Quantum Max Cut on an open chain of 8, with weights

On 8 qubits, hᵢⱼ = (1 − SWAPᵢⱼ)/2 projects on a singlet. Bound the top eigenvalue λ of Σ w hᵢⱼ over the 7 edges:
w = 3 on 2–3, 6–7
w = 2 on 4–5
w = 1 on 1–2, 3–4, 5–6, 7–8

Bounds are rounded outwards (lower ones down, upper ones up). Percentages come from the printed bounds, and the share of λ that the matching achieves is rounded down.

Any state's score bounds λ from below. A maximum cut, {1,3,5,7} | {2,4,6,8}, takes every edge, and scores 12/2 as a product state. Singlets on the matching 2–3, 4–5, 6–7 leave 1/4 on the other edges, and score 8 + 4/4 = 9.

From above, a star of d edges has Σh ≤ (d+1)/2, so the positive parts of 2⟨h⟩ − 1 form a fractional matching. Its dual, yᵢ + yⱼ ≥ w with y = 3 on {2}, 2 on {4,6} and 1 on {7} (0 elsewhere), gives λ ≤ (12 + 8)/2 = 10.

Squares of Hermitian operators are nonnegative, and expand by h² = h and {hᵢⱼ, hᵢₖ} = (hᵢⱼ + hᵢₖ − hⱼₖ)/2. Images are under (1 8)(2 7)(3 6)(4 5).
  (9 − 3h₁₂ − 8h₂₃)² = 81 − 33h₁₂ − 68h₂₃ − 12h₁₃, weight 24, 2 images
  (9 − 8h₂₃ − 3h₃₄)² = 81 − 68h₂₃ − 33h₃₄ − 12h₂₄, weight 11, 2 images
  (8 − 3h₃₄ − 7h₄₅)² = 64 − 28.5h₃₄ − 52.5h₄₅ − 10.5h₃₅, weight 15, 2 images
The weighted sum is ≥ 0, with constant 2×24×81 + 2×11×81 + 2×15×64 = 7590. Dropping non-edges, each coefficient of −h should reach 793w:
  1–2, 7–8: 24×33 = 792, short by 1 each
  2–3, 6–7: 24×68 + 11×68 = 2380
  3–4, 5–6: 11×33 + 15×28.5 = 790.5, short by 2.5 each
  4–5: 2×15×52.5 = 1575, short by 11
Since h ≤ 1, λ ≤ (7590 + 18)/793 < 9.5940.

Diagonalization certifies 9.24784 ≤ λ ≤ 9.24785. Measured from the lower end, the stars are 8.1% off and these squares 3.7%. At level k of a hierarchy, a semidefinite program finds the best sum of squares of degree-k polynomials in Paulis or swaps:
  Pauli level 1 (16 moments): λ ≤ 12.0001, 30% off
  swap level 1 (130 moments): λ ≤ 9.2613, 0.15% off
  Pauli level 2 (130 moments): λ ≤ 9.24807, 0.0025% off
  swap level 1 plus products of two edges (197 moments): λ ≤ 9.24785, <0.001% off

Uncertified ⟨h⟩ at swap level 1 (in brackets, the top eigenstate), for one edge of each symmetry class: 0.44 (0.43) on 1–2, 0.95 (0.96) on 2–3, 0.38 (0.36) on 3–4, 0.96 (0.97) on 4–5. The relaxation puts 7.504 on the 21 pairs within {1…7}, where a total spin ≥ 1/2 allows (7 − 1)(7 + 3)/8 = 7.5. That constraint with its symmetry images gives 9.2611, closing 1% of the gap.

Total spin 4 scores 0. For each lower total spin S, the top eigenvalue, and its bound from swap level 1 with ⟨hS²⟩ = S(S+1)⟨h⟩ imposed:
  S = 3, irrep [7,1], dimension 8 − 1 = 7: x/2 ≈ 3.650, where x⁴ − 14x³ + 58x² − 68x + 12 = 0; bound 3.709
  S = 2, irrep [6,2], dimension 28 − 8 = 20: 7.223; bound 7.264
  S = 1, irrep [5,3], dimension 56 − 28 = 28: 9.231; bound 9.246
  S = 0, irrep [4,4], dimension 70 − 56 = 14: 9.248; bound 9.258
Only S = 0 has a bound reaching λ.

By the printed squares alone, the matching achieves 9/9.5940 ≥ 93.8% of λ.